An electron and a repulsive charge in a disc with a harmonic potential: local-energy bounds

In effective atomic units, H = −½∇² + 1/r + 32r² acts in the 2D continuum region r < 0.5, with ψ = 0 at r = 0.5. States go as e^(imφ). Bound E, the lowest level with m = 0, from both sides. Levels are counted within that sector.

Bounds, including intermediate ones, are rounded outwards (lower ones down, upper ones up). Gaps and shortfalls come from the printed numbers.

Since 1/r + 32r² ≥ 6, and the lowest level without it is at least 11.56, E ≥ 17.56.

Put r = ½x and write the radial function as f(x). On 0 < x < 1,
  Hf = [−2x f″ − 2f′ + (2 + 8x³)f]/x.
The boundary condition is f(1) = 0. If f > 0 inside, E lies between the extremes of the local energy e = Hf/f (Barta). For e to stay finite, f needs f′(0) = f(0) (the cusp) and f″(1) = −f′(1).

Degree 3 allows:
  f = (1 − x)(5 + 10x − 7x²) = 5 + 5x − 17x² + 7x³,
  f′ = 5 − 34x + 21x²,
  f″ = −34 + 42x,
  x·Hf = 146x − 160x² + 54x³ + 40x⁴ − 136x⁵ + 56x⁶,
  e = (146 − 14x + 40x² + 80x³ − 56x⁴)/(5 + 10x − 7x²).
Expand both polynomials in x^j(1 − x)^(4 − j):
j | numerator | denominator | ratio
0 | 146 | 5 | 29.2
1 | 570 | 30 | 19.0
2 | 874 | 53 | 16.5
3 | 702 | 36 | 19.5
4 | 196 | 8 | 24.5
The denominators are positive, so f has no other zero and e is a weighted mean of the ratios. Rows 2 and 0, rounded outwards, prove 16.4 ≤ E ≤ 29.2.

Degree 7 does better:
  f = (1 − x)(31 + 62x − 8x² − 50x³ − 3x⁴ + 30x⁵ − 10x⁶) = 31 + 31x − 70x² − 42x³ + 47x⁴ + 33x⁵ − 40x⁶ + 10x⁷,
  f′ = 31 − 140x − 126x² + 188x³ + 165x⁴ − 240x⁵ + 70x⁶,
  f″ = −140 − 252x + 564x² + 660x³ − 1200x⁴ + 420x⁵,
  x·Hf = 622x + 616x² − 1340x³ − 1308x⁴ + 2386x⁵ − 1396x⁶ + 396x⁷ + 264x⁸ − 320x⁹ + 80x¹⁰,
  e = (622 + 1238x − 102x² − 1410x³ + 976x⁴ − 420x⁵ − 24x⁶ + 240x⁷ − 80x⁸)/(31 + 62x − 8x² − 50x³ − 3x⁴ + 30x⁵ − 10x⁶).
Expand both polynomials in x^j(1 − x)^(8 − j):
j | numerator | denominator | ratio
0 | 622 | 31 | 20.065
1 | 6214 | 310 | 20.045
2 | 25980 | 1294 | 20.077
3 | 58808 | 2940 | 20.003
4 | 79266 | 3967 | 19.981
5 | 65506 | 3264 | 20.069
6 | 32356 | 1612 | 20.072
7 | 8816 | 442 | 19.946
8 | 1040 | 52 | 20.000
Rows 7 and 2, rounded outwards, prove 19.945 ≤ E ≤ 20.078. Subdivision sharpens that to 19.988 ≤ E ≤ 20.065, with e least near x = 0.94.

The next level in the sector is Δ ≈ 51.9 higher. Polynomials fitted to flatten e about a numerical solution's energy, checked exactly, give:
degree | lower | upper | gap/Δ | seconds
5 | 19.86 | 20.22 | 0.0069 | 0.008
7 | 20.021 | 20.042 | 4.0e-4 | 0.009
9 | 20.03097 | 20.03162 | 1.3e-5 | 0.01
11 | 20.031290 | 20.031305 | 2.9e-7 | 0.02

At E ≈ 20.03 the eigenfunction's series begins 1 + x − 2.25x² − 1.36x³ + 1.58x⁴ + 0.769x⁵, and f/31 begins 1 + x − 2.26x² − 1.35x³ + 1.52x⁴ + 1.06x⁵. The printed f of degree 7 has ⟨r⟩ ≈ 0.2228, against 0.2228 for the eigenfunction (both uncertified). Its bounds are 0.0015 Δ apart, while its mean energy is only 2.8e-8 Δ above E (from unrounded values). The comparison bound falls short of the best upper bound by 0.048 Δ (potential's minimum).

Local-energy bounds on the same level with ∂ψ/∂r = −σψ at r = 0.5:
σ | lower | upper
0 | 7.913 | 7.914
2 | 11.065 | 11.066
20 | 17.725 | 17.726
∞ (ψ = 0) | 20.031 | 20.032